Barta bounds for the 6fφ level of NaHe¹²⁺ at R = 2

An electron in ℝ³ has H = −½Δ − 11/r_A − 2/r_B in atomic units, with A and B fixed 2 apart. With ξ = (r_A+r_B)/2 and η = (r_B−r_A)/2, 6fφ is ρ³e^(3iφ)f(ξ)g(η), in cylindrical ρ and φ, where f has 2 nodes and g has no node. We enclose its energy E without any integral.

Bounds are rounded outwards (lower ones down, upper ones up). Gaps come from the printed bounds.

For E = −(1/2)p², 2r_Ar_B(H−E) acts on fg as the sum of
X = −(ξ²−1)∂² − 8ξ∂ + p²(ξ²−1) − 26ξ and Y = −(1−η²)∂² + 8η∂ + p²(1−η²) − 18η.
X's third eigenvalue α and Y's lowest β grow with p and cancel at 6fφ, so α + β ≥ 0 at some p proves E ≥ −(1/2)p². Barta's inequality, applied between the nodes, keeps them within the ranges of Xf/f and Yg/g for trial functions with the right numbers of nodes. These ratios have poles unless Xf and Yg vanish at the nodes.

From below, take p = 2.08, t = (ξ−1)/(ξ+1) in [0,1), and f = (ξ+1)^(2.25) e^(−2.08ξ)h(t). Then Xf/f has the term (4.16×6.25 − 26)ξ = 0, and the rest is −18.36 − 11.8125t − [t(1−t)²h″ + (4 − 5.82t − 6.5t²)h′]/h. Put h = (t−0.33)(t−0.543)exp(∫v dt) with v ≈ 0.0854 − 0.0603t, which makes Xf vanish at 0.33 and 0.543. That makes the rest
0.7860 + 0.5925t − 0.6107t² − 0.1220t³ + 0.0176t⁴ − 0.0036t⁵,
whose turning and end values are 0.7860 at t = 0, 0.9188 at 0.43 and 0.6598 at 1. So α ≥ 0.659.
Put g = exp(∫v dη) with v = 2.2. Then Yg/g = 4.3264 − 18η − 4.3264η² − (1−η²)(4.84) + 8η(2.2)
= −0.5136 − 0.4η + 0.5136η²,
whose turning and end values are 0.4000 at η = −1, −0.5915 at 0.39 and −0.4000 at 1. So β ≥ −0.592, α + β ≥ 0.067, and E ≥ −(1/2)(2.08)² ≥ −2.164. Here and below, coefficients are shown rounded, but each step and value uses the exact ones.

From above, take p = 2.04, and f = (ξ+1)^(2.37) e^(−2.04ξ)h(t). Then Xf/f has the term (4.08×6.37 − 26)ξ ≤ −0.0104, and the rest is −19.150 − 12.727t − [t(1−t)²h″ + (4 − 5.42t − 6.74t²)h′]/h. Put h = (t−0.341)(t−0.553)exp(∫v dt) with v ≈ 0.139 − 0.121t, which makes Xf vanish at 0.341 and 0.553. That makes the rest
−0.743 + 1.107t − 1.189t² − 0.311t³ + 0.063t⁴ − 0.015t⁵,
whose turning and end values are −0.743 at t = 0, −0.508 at 0.41 and −1.087 at 1. Adding the ξ term's −0.0104, α ≤ −0.51.
Put g = exp(∫v dη) with v = 2.25. Then Yg/g = 4.162 − 18η − 4.162η² − (1−η²)(5.063) + 8η(2.25)
= −0.901 + 0.901η²,
whose turning and end values are 0.000 at η = −1, −0.901 at 0 and 0.000 at 1. So β ≤ 0.00, α + β ≤ −0.51, and E ≤ −(1/2)(2.04)² ≤ −2.080.

At p = 2.08, α's floor 0.659 becomes −1.47 with the node 0.33 at 0.32, −16.17 with the node 0.33 at 0.34, −28.85 with the node 0.543 at 0.533 and −2.43 with the node 0.543 at 0.553. At p = 2.08, β's floor −0.592 becomes −18.00 without the coefficient 2.2. Without (ξ+1)^(2.25), Xf/f would fall like −9.36ξ and give no bound.

Tuning p, the nodes and the polynomials in the two exponents, of the listed degrees in t and η, gives these bounds on E. It starts from a fit to the finite-difference results below. The slack is how far the floors lie under α and β at the true p.
degrees | lower | upper | gap/(−E) | slack under α, β | time
2, 0 | −3.42 | −1.36 | 96% | 0.0005, 17 | 80 ms
2, 1 | −2.149 | −2.113 | 1.7% | 0.0005, 0.04 | 60 ms
3, 2 | −2.1466 | −2.1445 | 0.098% | 2×10⁻⁶, 0.007 | 70 ms
3, 3 | −2.14618 | −2.14587 | 0.014% | 2×10⁻⁶, 0.0006 | 70 ms
4, 4 | −2.146153 | −2.146125 | 0.0013% | <10⁻⁶, 0.0001 | 0.1 s
5, 6 | −2.14614556 | −2.14614502 | 2.5×10⁻⁵% | <10⁻⁶, 3×10⁻⁶ | 0.1 s

Finite differences, uncertified, give E ≈ −2.14615 and α = −β ≈ 0.5814, with f vanishing at t ≈ 0.332 and 0.545. At degree 1, the best Yg/g touches its floor at 0.44 (weight 1.00), the weights being the Lagrange multipliers of the search for the highest floor. As a distribution these have ⟨η⟩ = 0.44 and ⟨η²⟩ = 0.19, against the true 0.42 and 0.24.